Effective mass along ∇y from the ground state's density, in a base-centred orthorhombic lattice with space group Ama2

In the infinite continuum, H = −∇² + (∇²√ρ)/√ρ has ground state √ρ, where

ρ = 1 + 0.4 C₁ − 0.3 C₂ + 0.4 C₃
C₁ = cos y cos z
C₂ = cos y sin z
C₃ = sin x sin y cos z

The coordinates are the phases of the reciprocal basis vectors, in which ∇² = ∂x² + 1.5∂y² + 2∂z². For small k along ∇y the lowest band is φ|k|². Bound φ = m/m*, which is also a mean-field condensate's superfluid fraction at this density.

Bounds are rounded outwards (lower ones down, upper ones up). Percentages come from the printed numbers.

For periodic u, the state √ρ exp(iκ(y + u)) has energy κ²J, where J = ⟨ρ|∇(y + u)|²⟩ is a mean over the cell. The best u is exact to order κ², so φ = min J/1.5. Subdividing the cell proves 0.39 ≤ ρ ≤ 1.61, so φ ≥ 0.39. By Cauchy–Schwarz, any conserved current also gives a lower bound. A uniform one gives φ ≥ 1/⟨1/ρ⟩ ≥ 0.90, and straight streamlines (Leggett) the mean of each line's harmonic mean, φ ≥ 0.91. At fixed y, ρ averages to 1, so no u(y) improves on φ ≤ 1.

Any u has a residual r = ∇·ρ∇(y + u), and correcting it would lower J by exactly ⟨r (−∇·ρ∇)⁻¹ r⟩. Replacing ρ there by its extremes puts the minimum between J − R/0.39 and J − R/1.61, where R = ⟨r (−∇²)⁻¹ r⟩. These 14 waves are needed, with −∇²f = tf:

wave | t | mean square
f₁ = sin y sin z | 3.5 | 1/4
f₂ = sin y cos z | 3.5 | 1/4
f₃ = sin x cos y cos z | 4.5 | 1/8
f₄ = sin x | 1 | 1/2
f₅ = sin 2y | 6 | 1/2
f₆ = sin x cos 2y | 7 | 1/4
f₇ = sin x sin 2z | 9 | 1/4
f₈ = sin x cos 2z | 9 | 1/4
f₉ = cos 2x sin 2y | 10 | 1/4
f₁₀ = sin 2y sin 2z | 14 | 1/4
f₁₁ = sin 2y cos 2z | 14 | 1/4
f₁₂ = sin x cos 2y sin 2z | 15 | 1/8
f₁₃ = sin x cos 2y cos 2z | 15 | 1/8
f₁₄ = cos 2x sin 2y cos 2z | 18 | 1/8

∇y·∇C₁ = −1.5 f₂, ∇y·∇C₂ = −1.5 f₁ and ∇y·∇C₃ = 1.5 f₃. So u = 0 has r = 0.45 f₁ − 0.6 f₂ + 0.6 f₃ and R = 0.45²×(1/4)/3.5 + 0.6²×(1/4)/3.5 + 0.6²×(1/8)/4.5 ≈ 0.05018, giving 0.914 ≤ φ ≤ 0.980. Next vary u in f₁, f₂ and f₃.

−∇·(C₁∇f₁) = (7/4) f₁₀
−∇·(C₂∇f₁) = (3/4) f₅ − (7/4) f₁₁
−∇·(C₃∇f₁) = f₇ − (7/4) f₁₂
−∇·(C₁∇f₂) = (3/4) f₅ + (7/4) f₁₁
−∇·(C₂∇f₂) = (7/4) f₁₀
−∇·(C₃∇f₂) = −(3/4) f₆ + f₈ − (7/4) f₁₃
−∇·(C₁∇f₃) = (1/4) f₄ + f₆ + (5/4) f₈ + 2 f₁₃
−∇·(C₂∇f₃) = (5/4) f₇ + 2 f₁₂
−∇·(C₃∇f₃) = (3/8) f₅ − (5/8) f₉ + (7/8) f₁₁ − (9/8) f₁₄

With coefficients c₁, c₂ and c₃, J = 1.5 − 0.225 c₁ + 0.3 c₂ − 0.15 c₃ + 0.875 c₁² + 0.875 c₂² + 0.5625 c₃². Near its minimum, u = 0.13 f₁ − 0.17 f₂ + 0.13 f₃ has J ≈ 1.44983 and
r = −0.005 f₁ − 0.005 f₂ + 0.015 f₃ − 0.013 f₄ + 0.06075 f₅ − 0.103 f₆ − 0.00325 f₇ + 0.003 f₈ + 0.0325 f₉ − 0.18025 f₁₀ + 0.00525 f₁₁ + 0.169 f₁₂ − 0.223 f₁₃ + 0.0585 f₁₄.
Then R ≈ 0.002065 (its largest parts being 28% from f₁₀, 20% from f₁₃ and 18% from f₆), so 0.9630 ≤ φ ≤ 0.9657. The best u has the symmetry of ∇y·∇ρ, and all such waves up to a cutoff give:

symmetrized waves in u | J/1.5 ≤ | φ ≥ | φ ≤ | width/(1 − φ) | time
5 with t ≤ 4.5 | 0.9665 | 0.9630 | 0.9657 | 7.7% | 1 ms
12 with t ≤ 9 | 0.9661 | 0.9636 | 0.9655 | 5.4% | 0.9 ms
28 with t ≤ 18 | 0.96505 | 0.96491 | 0.96502 | 0.31% | 10 ms
62 with t ≤ 32.5 | 0.964995 | 0.964973 | 0.964990 | 0.049% | 3 ms
138 with t ≤ 56 | 0.9649860 | 0.9649831 | 0.9649853 | 0.0063% | 11 ms
306 with t ≤ 96 | 0.96498464 | 0.96498459 | 0.96498463 | 0.00011% | 23 ms

So 1.03628593 ≤ m*/m ≤ 1.03628598. Second order in ρ − 1 gives 1 − 0.05018/1.5, which is provably too high, by about 4.5% of 1 − φ. Along ∇x, φ lies in [0.9953, 0.9954], so that direction is lighter. Along ∇z, φ lies in [0.9532, 0.9533], so that direction is heavier.

Changing the modulation gives:

ρ | second order | certified φ
1 + 0.2 C₁ − 0.15 C₂ + 0.2 C₃ | 0.9916 | [0.9915, 0.9916]
1 − 0.3 C₂ + 0.4 C₃ | 0.9837 | [0.9833, 0.9834]
1 + 0.4 C₁ + 0.4 C₃ | 0.9762 | [0.9753, 0.9754]
1 + 0.4 C₁ − 0.3 C₂ | 0.9732 | [0.9723, 0.9724]